The transverse-field Ising model on a polyhedron of 9 triangles and 3 pentagons, at Γ = 1

With Pauli matrices on 11 sites, H = C − Γ Σ Xᵢ and C = Σ J ZᵢZⱼ over 21 bonds:
J = −1 on the path 1–2–…–11, 1–6, 1–7, 2–11, 3–5, 4–8, 4–10, 5–8, 6–8, 7–9, 8–10, 9–11
Bound the lowest energy E₀.

Bounds are rounded outwards (lower ones down, upper ones up), and the values g(b) are rounded down before they are summed. Errors come from the printed bounds.

C is least, −21, in 2 configurations, such as all up. So −21 − 11×1 = −32 ≤ E₀ ≤ −21. Give each site half of its bonds' energy, of size at most ½Σ|J|. Xᵢ anticommutes with that, so E₀ ≥ −4×√(1² + 1.5²) − 6×√(1² + 2²) − √(1² + 3²) ≥ −23.790.

No off-diagonal element is positive, so E₀ ≥ min Hψ/ψ over configurations, for any ψ > 0 (Barta). Take ψ = r^(C/2) with r = 0.675. If flipping site i raises C by 2bᵢ, then Hψ/ψ = Σ g(bᵢ) with g(b) = −b/2 − 0.675ᵇ, which is at least −3.095 at b = 6, −2.208 at 4, −1.808 at 3, −1.456 at 2, −1.175 at 1, −1 at 0, −0.982 at −1, −1.195 at −2, −1.752 at −3, −2.818 at −4, −7.573 at −6. The worst configuration at each value of C:
C | configurations | down spins of the worst | Hψ/ψ
−21 | 2 | {} | g(6) + 6g(4) + 4g(3) ≥ −23.575
−15 | 8 | {2} | g(6) + 6g(4) + 3g(1) + g(−3) ≥ −21.62
−13 | 18 | {4} | 4g(4) + 3g(3) + 2g(2) + g(1) + g(−4) ≥ −21.161
−11 | 24 | {3,4} | 4g(4) + 2g(3) + g(2) + g(1) + g(0) + g(−1) + g(−2) ≥ −18.256
−9 | 40 | {8} | 4g(3) + 6g(2) + g(−6) ≥ −23.541
−7 | 120 | {2,4} | 4g(4) + 2g(2) + 2g(1) + g(−1) + g(−3) + g(−4) ≥ −19.646
−5 | 198 | {4,6} | g(4) + 2g(3) + 3g(2) + 2g(1) + g(0) + 2g(−4) ≥ −19.178
−3 | 208 | {1,8} | 2g(3) + 4g(2) + g(1) + 2g(0) + g(−3) + g(−6) ≥ −21.94
−1 | 288 | {1,2,8} | 4g(2) + 2g(1) + 2g(0) + 2g(−1) + g(−6) ≥ −19.711
1 | 408 | {1,2,3,8} | 2g(2) + 2g(1) + 4g(0) + 2g(−1) + g(−6) ≥ −18.799
3 | 358 | {1,3,8} | g(3) + 2g(2) + 4g(0) + g(−1) + 2g(−3) + g(−6) ≥ −20.779
5 | 216 | {2,4,5,7} | 2g(2) + g(1) + 2g(0) + g(−1) + 2g(−2) + 2g(−3) + g(−4) ≥ −15.781
7 | 120 | {1,2,4,6,9} | g(1) + 3g(0) + 3g(−1) + 2g(−2) + 2g(−4) ≥ −15.147
9 | 40 | {2,4,5,6,7,9,10} | 6g(0) + 4g(−3) + g(−6) ≥ −20.581
So Barta's bound is E₀ ≥ −23.575.

The eigenvector certifies −22.50887 ≤ E₀ ≤ −22.50886. It has mean X ≈ 0.28, and weight ≈ 0.80 on the 2 minima of C. Optimized Barta and Rayleigh bounds, with sizes counted after symmetry, and errors from that upper end relative to the 1.50886 that it gains below −21:
  log ψ ∝ C (1 parameter): −23.566 (70%) and −22.198 (21%)
  a weight per bond (5 parameters): −22.971 (31%) and −22.255 (17%)
  + ZᵢZⱼ at distance 2 (11 parameters): −22.652 (9.5%) and −22.445 (4.2%)
  + all ZᵢZⱼ (13 parameters): −22.614 (7.0%) and −22.455 (3.6%)
  + any function of each bᵢ (21 parameters, 0.1 s): −22.528 (1.3%) and −22.5013 (0.50%)
Minimizing ⟨H⟩ subject only to ⟨O†O⟩ ≥ 0 needs no enumeration. It gives −22.713 (14%; 43 moments) with O spanned by 1 and single Paulis, −22.713 (14%; 105 moments) with bond ZZ too and −22.5158 (0.46%; 735 moments, 0.6 s) with all bond strings.

The two simple lower bounds at other fields, each retuned:
Γ | anticommutation ≥ | r | Barta ≥ | E₀ ≤
0.25 | −21.19 | 0.53 | −21.28 | −21.09
3 | −39.30 | 0.8384 | −38.01 | −35.51
10 | −112.08 | 0.9496 | −111.38 | −110.56